Anticommuting sets for a compass model in a field on a square pyramid

Each site has a spin ½ with Pauli matrices X, Y, Z, and a string is a product of these. Enclose the lowest eigenvalue E₀ of
  (a) H = −X₁X₂ − Y₁Y₄ − Z₁Z₅ − Z₂Z₃ − X₂X₅ − X₃X₄ − Y₃Y₅ − Z₄Z₅ − Z₁ − Z₂ − Z₃ − Z₄ − Z₅
  (b) H = −2X₁X₂ − 2X₁X₄ − Z₁Z₅ − 2Z₂Z₃ − Y₂Y₅ − 2Y₃Y₄ − X₃X₅ − Z₄Z₅ − X₁ − X₂ − X₃ − X₄ − X₅

Bounds are rounded outwards (lower ones down, upper ones up). Percentages come from the rounded numbers as printed.

(a) Giving each term its own lowest eigenvalue, E₀ ≥ −13. These terms anticommute:
  X₁X₂ with Y₁Y₄, Z₁Z₅, Z₂Z₃, Z₁, Z₂
  Y₁Y₄ with Z₁Z₅, X₃X₄, Z₄Z₅, Z₁, Z₄
  Z₁Z₅ with X₂X₅, Y₃Y₅
  Z₂Z₃ with X₂X₅, X₃X₄, Y₃Y₅
  X₂X₅ with Y₃Y₅, Z₄Z₅, Z₂, Z₅
  X₃X₄ with Y₃Y₅, Z₄Z₅, Z₃, Z₄
  Y₃Y₅ with Z₄Z₅, Z₃, Z₅
A sum Σ aP of mutually anticommuting strings squares to Σ a², so it is at least −√(Σ a²). Splitting the terms into such groups,
  −X₁X₂ − Z₂ ≥ −√(1 + 1) = −√2
  −X₃X₄ − Z₄ − Y₁Y₄ ≥ −√(1 + 1 + 1) = −√3
  −X₂X₅ − Z₄Z₅ − Y₃Y₅ ≥ −√(1 + 1 + 1) = −√3
  −Z₁ − Z₃ − Z₂Z₃ − Z₅ − Z₁Z₅ ≥ −5 (term by term)
and E₀ ≥ −5 − √2 − 2√3 ≥ −9.8784.

Putting a = ⟨P⟩ gives Σ⟨P⟩² ≤ 1 on any such set. These inequalities can be added with weights, even where the sets overlap. The weighted sets
  1 × {X₁X₂, Z₂}
  2 × {X₁X₂, Y₁Y₄, Z₁}
  2 × {Y₁Y₄, X₃X₄, Z₄}
  1 × {X₂X₅, Z₂}
  2 × {X₁X₂, Y₁Y₄, Z₁Z₅}
  1 × {Y₁Y₄, X₃X₄, Z₄Z₅}
  2 × {Z₂Z₃, X₂X₅, Y₃Y₅}
  2 × {X₃X₄, Y₃Y₅, Z₃}
  2 × {X₂X₅, Y₃Y₅, Z₅}
  1 × {X₂X₅, Y₃Y₅, Z₄Z₅}
add up to 5⟨X₁X₂⟩² + 7⟨Y₁Y₄⟩² + 2⟨Z₁Z₅⟩² + 2⟨Z₂Z₃⟩² + 6⟨X₂X₅⟩² + 5⟨X₃X₄⟩² + 7⟨Y₃Y₅⟩² + 2⟨Z₄Z₅⟩² + 2⟨Z₁⟩² + 2⟨Z₂⟩² + 2⟨Z₃⟩² + 2⟨Z₄⟩² + 2⟨Z₅⟩² ≤ 16. By Cauchy–Schwarz, with each squared coupling divided by its coefficient in that sum,
  ⟨H⟩² ≤ 16·(1/5 + 1/7 + 1/2 + 1/2 + 1/6 + 1/5 + 1/7 + 1/2 + 1/2 + 1/2 + 1/2 + 1/2 + 1/2) = 8152/105,
so E₀ ≥ −8.8113.

For an upper bound, start from the state with Z₁ = Z₂ = Z₃ = Z₄ = Z₅ = 1. With c = cos θ and s = sin θ, U = exp(iθG/2) has U†PU = cP + i·sPG if P anticommutes with G. Apply U in turn for
  G = X₁Y₂, c₁ = 24/25, s₁ = −7/25
  G = Y₃X₄, c₂ = 24/25, s₂ = −7/25
  G = Y₁X₄, c₃ = 40/41, s₃ = 9/41
  G = Y₃X₅, c₄ = 40/41, s₄ = 9/41
Only products of the fixed strings have nonzero means in the starting state, so ⟨X₁X₂⟩ = −s₁c₃ = 56/205, ⟨Y₁Y₄⟩ = c₂s₃ = 216/1025, ⟨Z₁Z₅⟩ = c₁c₃c₄ = 1536/1681, ⟨Z₂Z₃⟩ = c₁c₂c₄ = 4608/5125, ⟨X₂X₅⟩ = 0, ⟨X₃X₄⟩ = −s₂c₄ = 56/205, ⟨Y₃Y₅⟩ = s₄ = 9/41, ⟨Z₄Z₅⟩ = c₂c₃c₄ = 1536/1681, ⟨Z₁⟩ = c₁c₃ = 192/205, ⟨Z₂⟩ = c₁ = 24/25, ⟨Z₃⟩ = c₂c₄ = 192/205, ⟨Z₄⟩ = c₂c₃ = 192/205, ⟨Z₅⟩ = c₄ = 40/41. This gives ⟨H⟩ = −56/205 − 216/1025 − 1536/1681 − 4608/5125 − 56/205 − 9/41 − 1536/1681 − 192/205 − 24/25 − 192/205 − 192/205 − 40/41 ≤ −8.4485.

Hence −8.8113 ≤ E₀ ≤ −8.4485, a gap of 4.3% of the trial energy's depth below the spectrum's mean (at 0). Numerically (uncertified) E₀ ≈ −8.5722, so the lower bound has 66% of the slack. In the numerical ground state the sets have Σ⟨P⟩² ≈ 0.96, 1.00, 1.00, 0.94, 0.94, 0.93, 0.90, 1.00, 1.00, 0.90. Equality in the bound would need, among other things, ⟨X₃X₄⟩ ≈ 0.36, ⟨X₁X₂⟩ ≈ 0.36 and ⟨X₂X₅⟩ ≈ 0.30, where that state has 0.24, 0.25 and 0.21.

(b) Term by term, E₀ ≥ −17. These terms anticommute:
  X₁X₂ with Z₁Z₅, Z₂Z₃, Y₂Y₅
  X₁X₄ with Z₁Z₅, Y₃Y₄, Z₄Z₅
  Z₁Z₅ with Y₂Y₅, X₃X₅, X₁, X₅
  Z₂Z₃ with Y₂Y₅, Y₃Y₄, X₃X₅, X₂, X₃
  Y₂Y₅ with X₃X₅, Z₄Z₅, X₂, X₅
  Y₃Y₄ with X₃X₅, Z₄Z₅, X₃, X₄
  X₃X₅ with Z₄Z₅
  Z₄Z₅ with X₄, X₅
Grouping the terms,
  −2X₁X₂ − 2Z₂Z₃ − Y₂Y₅ ≥ −√(4 + 4 + 1) = −3
  −2X₁X₄ − 2Y₃Y₄ − Z₄Z₅ ≥ −√(4 + 4 + 1) = −3
  −X₃X₅ − Z₁Z₅ ≥ −√(1 + 1) = −√2
  −X₁ − X₂ − X₃ − X₄ − X₅ ≥ −5 (term by term)
and E₀ ≥ −11 − √2 ≥ −12.4143.

The weighted sets
  1 × {Z₂Z₃, Y₃Y₄, X₃}
  1 × {Z₂Z₃, Y₃Y₄, X₃X₅}
  1 × {Z₁Z₅, X₁}
  2 × {X₁X₄, Y₃Y₄, Z₄Z₅}
  1 × {Y₃Y₄, Z₄Z₅, X₄}
  2 × {X₁X₂, Z₂Z₃, Y₂Y₅}
  1 × {Z₂Z₃, Y₂Y₅, X₂}
  1 × {Z₁Z₅, Y₂Y₅, X₅}
add up to 2⟨X₁X₂⟩² + 2⟨X₁X₄⟩² + 2⟨Z₁Z₅⟩² + 5⟨Z₂Z₃⟩² + 4⟨Y₂Y₅⟩² + 5⟨Y₃Y₄⟩² + ⟨X₃X₅⟩² + 3⟨Z₄Z₅⟩² + ⟨X₁⟩² + ⟨X₂⟩² + ⟨X₃⟩² + ⟨X₄⟩² + ⟨X₅⟩² ≤ 10. By Cauchy–Schwarz,
  ⟨H⟩² ≤ 10·(4/2 + 4/2 + 1/2 + 4/5 + 1/4 + 4/5 + 1 + 1/3 + 1 + 1 + 1 + 1 + 1) = 761/6,
so E₀ ≥ −11.2621.

For an upper bound, start from the state with X₁ = X₂ = X₃ = X₄ = X₅ = 1. Apply U in turn for
  G = Z₃Y₄, c₁ = 12/13, s₁ = −5/13
  G = Z₂Y₃, c₂ = 12/13, s₂ = 5/13
  G = X₁Y₄Z₅, c₃ = 40/41, s₃ = 9/41
Then ⟨X₁X₂⟩ = ⟨X₂⟩ = c₂ = 12/13, ⟨X₁X₄⟩ = ⟨X₄⟩ = c₁c₃ = 480/533, ⟨Z₁Z₅⟩ = 0, ⟨Z₂Z₃⟩ = c₁s₂ = 60/169, ⟨Y₂Y₅⟩ = −s₁s₂s₃ = 225/6929, ⟨Y₃Y₄⟩ = −s₁ = 5/13, ⟨X₃X₅⟩ = c₁c₂c₃ = 5760/6929, ⟨Z₄Z₅⟩ = c₁s₃ = 108/533, ⟨X₁⟩ = 1, ⟨X₃⟩ = c₁c₂ = 144/169, ⟨X₅⟩ = c₃ = 40/41. This gives ⟨H⟩ = −2·(12/13) − 2·(480/533) − 2·(60/169) − 225/6929 − 2·(5/13) − 5760/6929 − 108/533 − 1 − 12/13 − 144/169 − 480/533 − 40/41 = −5780/533 ≤ −10.8442.

Hence −11.2621 ≤ E₀ ≤ −10.8442, a gap of 3.9% of the trial energy's depth below the spectrum's mean (at 0). Numerically E₀ ≈ −11.0268, so the lower bound has 56% of the slack. In the ground state the sets have Σ⟨P⟩² ≈ 1.00, 0.93, 1.00, 0.98, 1.00, 0.98, 1.00, 0.96. Equality in the bound would need, among other things, ⟨Z₁Z₅⟩ ≈ 0.44, ⟨Z₄Z₅⟩ ≈ 0.30 and ⟨X₃X₅⟩ ≈ 0.89, where that state has 0.16, 0.20 and 0.82.